Inner projections for two particles on a sphere, with softened dipolar repulsion

Two spin-½ fermions on the surface of a sphere in ℝ³ have H = −½(∇₁² + ∇₂²) + V, with V = 30/(1 + r³) along the chord r, for unit radius. E is the lowest level of symmetry ³Pᵉ, whose states are functions of r times x₁y₂ − x₂y₁.

Bounds are rounded outwards (lower ones down, upper ones up). Gaps come from the printed numbers.

Write the state as f(r) times the free state with orbital momenta 1 and 1. On f, H = 2 + K + V, and means ⟨…⟩ have the weight r³(4 − r²) on [0, 2]. Here Krᵏ = ¼k(k + 6) rᵏ − k(k + 2) rᵏ⁻², so Kr² = −8 + 4r² and Kr³ = −15r + (27/4)r³. Its levels are 0, 4, 10, 18, … ⟨Krᵏ⟩ = 0 and ⟨r⟩ = 48/35 give ⟨r²⟩ = 2, ⟨r³⟩ = 64/21, ⟨r⁴⟩ = 24/5, ⟨r⁵⟩ = 256/33, ⟨r⁶⟩ = 64/5, ⟨r⁷⟩ = 3072/143, ⟨r⁸⟩ = 256/7 and ⟨r⁹⟩ = 4096/65.

Schwarz's inequality gives V ≥ |g⟩⟨g|/⟨g²/V⟩ for any g. Choosing g = (K − ε)f makes this weaker repulsion solvable: it lifts as many of K's levels above ε as the quadratic form G = ⟨fg⟩ + ⟨g²/V⟩ has negative directions. Try f = 1, with Kf = 0 and 1/V = (1 + r³)/30:
⟨(1 + r³)f²⟩ = ⟨1 + r³⟩ = 1 + 64/21 = 85/21.
So G = (17/126)ε² − ε, negative from 0 to 7.412. K's next level is 4, so this proves only E − 2 ≥ 4.

At ε = 6.663, two levels must be lifted:
f = 1 − 0.23r² − 0.098r³
g = −4.823 + 1.47r + 0.61249r² − 0.008526r³
⟨fg⟩ ≈ −0.7868
⟨g²/V⟩ ≈ 0.2888;
f = 1 − 2.5r² + 4.3r³
g = 13.337 − 64.5r + 6.6575r² + 0.3741r³
⟨fg⟩ ≈ ⟨13.337 − 64.5r − 26.685r² + 218.9732r³ − 293.99375r⁴ + 27.692r⁵ + 1.60863r⁶⟩ ≈ −636.900
⟨g²/V⟩ ≈ ⟨5.9291856 − 57.3491r + 144.59441r² − 22.36544r³ − 57.48032r⁴ + 144.76044r⁵ − 28.28996r⁶ − 0.13121979r⁷ + 0.16603805r⁸ + 0.004665027r⁹⟩ ≈ 636.827.
G ≈ [[−0.4980, 0.0143], [0.0143, −0.073]] is negative definite, so E − 2 ≥ 6.663. Bazley's projection on 1, 2, 4, 8 and 16 of K's eigenfunctions gives 4.000, 6.620, 6.6642983, 6.664303631 and 6.664303656.

Building f from the first n of 1, r², r³, …, with Rayleigh–Ritz in the same, encloses E − 2. Gaps are relative to V's shift of this level, about 6.66.
n | lower | upper | gap | time
2 | 6.62 | 6.79 | 2.6% | 10 ms
3 | 6.6636 | 6.6651 | 0.023% | 10 ms
4 | 6.66419 | 6.66436 | 0.0026% | 20 ms
6 | 6.66430299 | 6.66430383 | 1.3×10⁻⁵% | 20 ms
8 | 6.6643036533 | 6.6643036573 | 6.0×10⁻⁸% | 40 ms
So, with Bazley's lower bound, 8.664303656 ≤ E ≤ 8.6643036573.